Forces and potentials from energy bounds for ¹A₁, ³B₂ and ¹B₂ in H₅³⁺ (twisted bow tie, R = 3 bohr)

Two electrons move in the continuum around fixed nuclei: the equilateral triangles H(1)–H(2)–H(3) and H(1)–H(4)–H(5), of side R, point in opposite directions from H(1), in perpendicular planes, where R = 3. In atomic units Ĥ = h₁ + h₂ + 1/r₁₂, with h = −∇²/2 − 1/r_H(1) − 1/r_H(2) − 1/r_H(3) − 1/r_H(4) − 1/r_H(5). Energies omit the nuclear repulsion, 6·1/3 + 4·1/5.612 ≈ 2.713. The point group is D2d, with H(1) at (0, 0, 0) and H(2) at (1.06, −1.06, 2.60) and the others placed by symmetry. In each of the sectors ¹A₁ (totally symmetric), ³B₂ (transforming like z) and ¹B₂, the levels are E₀ ≤ E₁ ≤ …, with each multiplet counted once. What does an enclosure of E₀ prove about the exact state?

Bounds are rounded outwards (lower ones and ρ down, upper ones up), and the factor 2λ + 2c − s is rounded up. Relative widths come from the printed numbers.

Certified lower bounds on the levels of h include −1.8663 (1a₁), −1.6284 (1b₂), −1.4435 (2a₁), −1.4024 (1e) and −0.9338 (2b₂). Their sums bound the levels of Ĥ, as the repulsion is positive. Bazley's projection, 1/r₁₂ ≥ (Q r₁₂ Q)⁻¹ with Q spanned by the pairs of 29 orbitals, restores part of it:

sector | some low configurations without repulsion | Bazley's E₀ ≥ | Bazley's E₁ ≥
¹A₁ | (1a₁)² −3.7326, 1a₁ 2a₁ −3.3098, (1b₂)² −3.2568 | −3.2977 | −2.9712
³B₂ | 1a₁ 1b₂ −3.4947, 1b₂ 2a₁ −3.0719, 1a₁ 2b₂ −2.8001 | −3.2158 | −2.8182
¹B₂ | 1a₁ 1b₂ −3.4947, 1b₂ 2a₁ −3.0719, (1e)² −2.8048 | −3.0973 | −2.6863

A normalized ψ of K correlated Gaussians has λ = ⟨Ĥ⟩ and r = (Ĥ − λ)ψ. Even with half its kinetic energy, h is certified to stay above −2.7. So with T the electrons' kinetic energy and any s > 0, Ĥ + c ≥ (T + s)/2 for c = 5.4 + s/2. Given ρ ≤ E₁ and μ ≥ ⟨r|(Ĥ + c)⁻¹|r⟩, the weighted Temple inequality bounds λ − E₀ by ε = μ(ρ + c)/(ρ − λ). Where Bazley's bound on E₀ is closer, ε is the distance to that. The part χ of ψ orthogonal to the exact state lies above ρ and has ⟨χ|Ĥ − E₀|χ⟩ ≤ ε, so ‖χ‖² ≤ b = ε/(ρ − λ) and ⟨χ|T|χ⟩ ≤ τ = 2ε + (2λ + 2c − s)b. By hydrogen's inequality ⟨χ|1/r|χ⟩ ≤ ‖χ‖‖∇χ‖, its 1/r₁₂ is at most √(bτ), and its Σ1/r over both electrons twice that. For an operator A ≥ 0, √⟨A⟩ obeys the triangle inequality, so the exact mean lies between the two values (√⟨ψ|A|ψ⟩ ± √⟨χ|A|χ⟩)², once the larger is divided by 1 − b. Each step is rounded outwards, with μ covering the rounding of λ, and each ± has one more unit in its last digit for the rounding of the root before it.

¹A₁ has ρ = −2.972, s = 1 and c = 5.9. Some smaller bases give:

K | λ | μ | ε | b | τ | √(T in ψ) ± √τ | exact T
16 | −3.2875 | 0.00384 | 0.0102 | 0.0324 | 0.158 | 0.912 ± 0.399 | [0.2, 1.8]
32 | −3.28904 | 0.000690 | 0.00638 | 0.0202 | 0.0983 | 0.913 ± 0.315 | [0.3, 1.6]
64 | −3.289284 | 9.02×10⁻⁵ | 0.000833 | 0.00263 | 0.0128 | 0.914 ± 0.115 | [0.63, 1.07]

At K = 128 (76 s), λ = −3.2893163 and μ = 9.95×10⁻⁶. Rounding up, ε = 0.0000919, b = 0.0000919/0.3173163 = 0.000290, τ = 2·0.0000919 + 4.23·0.000290 = 0.00142 and √(bτ) = 0.000642.

A | mean in ψ | its root ± √(bound in χ) | exact mean | relative width
T | 0.83491 | 0.9137 ± 0.0378 | [0.76, 0.91] | 18%
1/r₁₂ | 0.34726 | 0.5893 ± 0.0255 | [0.317, 0.379] | 18%
Σ1/r_H(1) | 1.34436 | 1.1595 ± 0.0360 | [1.26, 1.43] | 13%
Σ1/r_H(2) | 0.78178 | 0.8842 ± 0.0360 | [0.71, 0.85] | 18%

³B₂ has ρ = −2.819, s = 1 and c = 5.9. Some smaller bases give:

K | λ | μ | ε | b | τ | √(T in ψ) ± √τ | exact T
16 | −3.2124 | 0.00211 | 0.0034 | 0.00865 | 0.0447 | 0.982 ± 0.213 | [0.59, 1.45]
32 | −3.21321 | 0.000336 | 0.00259 | 0.00658 | 0.0341 | 0.983 ± 0.186 | [0.63, 1.38]
64 | −3.213332 | 4.37×10⁻⁵ | 0.000342 | 0.000868 | 0.00449 | 0.9832 ± 0.0672 | [0.83, 1.11]

At K = 128 (84 s), λ = −3.2133470 and μ = 5.66×10⁻⁶. Rounding up, ε = 0.0000443, b = 0.0000443/0.3943470 = 0.000113, τ = 2·0.0000443 + 4.38·0.000113 = 0.000584 and √(bτ) = 0.000257.

A | mean in ψ | its root ± √(bound in χ) | exact mean | relative width
T | 0.96662 | 0.9832 ± 0.0243 | [0.919, 1.016] | 10%
1/r₁₂ | 0.26080 | 0.5107 ± 0.0162 | [0.244, 0.278] | 13%
Σ1/r_H(1) | 1.12782 | 1.0620 ± 0.0228 | [1.079, 1.177] | 8.7%
Σ1/r_H(2) | 0.82824 | 0.9101 ± 0.0228 | [0.787, 0.871] | 10%

¹B₂ has ρ = −2.687, s = 1 and c = 5.9. Some smaller bases give:

K | λ | μ | ε | b | τ | √(T in ψ) ± √τ | exact T
16 | −3.0863 | 0.00419 | 0.0110 | 0.0276 | 0.150 | 1.028 ± 0.389 | [0.4, 2.1]
32 | −3.08782 | 0.000788 | 0.00632 | 0.0158 | 0.0858 | 1.029 ± 0.294 | [0.5, 1.8]
64 | −3.088118 | 0.000101 | 0.000810 | 0.00202 | 0.0110 | 1.029 ± 0.106 | [0.85, 1.30]

At K = 128 (74 s), λ = −3.088153 and μ = 1.47×10⁻⁵. Rounding up, ε = 0.000118, b = 0.000118/0.401153 = 0.000295, τ = 2·0.000118 + 4.63·0.000295 = 0.00161 and √(bτ) = 0.000690.

A | mean in ψ | its root ± √(bound in χ) | exact mean | relative width
T | 1.05913 | 1.0291 ± 0.0403 | [0.97, 1.15] | 17%
1/r₁₂ | 0.36032 | 0.6003 ± 0.0264 | [0.329, 0.393] | 18%
Σ1/r_H(1) | 1.34643 | 1.1604 ± 0.0373 | [1.26, 1.44] | 13%
Σ1/r_H(2) | 0.79029 | 0.8890 ± 0.0373 | [0.72, 0.86] | 18%

The total energy E is E₀ ∈ [λ − ε, λ] plus the centres' own [2.7126, 2.7127]. The virial theorem gives the force on a uniform stretch, −R dE/dR = E + ⟨T⟩:

state | E | E + ⟨T⟩ | dE/dR | the frame tends to
¹A₁ | [−0.5769, −0.5766] | [0.1831, 0.3334] | [−0.112, −0.061] | expand
³B₂ | [−0.5008, −0.5006] | [0.4182, 0.5154] | [−0.172, −0.139] | expand
¹B₂ | [−0.3757, −0.3754] | [0.5943, 0.7746] | [−0.259, −0.198] | expand

The exact means are ordered (with overlapping ones in braces) as follows.
T: ¹A₁ < {³B₂, ¹B₂}
1/r₁₂: ³B₂ < {¹A₁, ¹B₂}
Σ1/r_H(1): ³B₂ < {¹A₁, ¹B₂}
Σ1/r_H(2): {¹A₁, ¹B₂, ³B₂}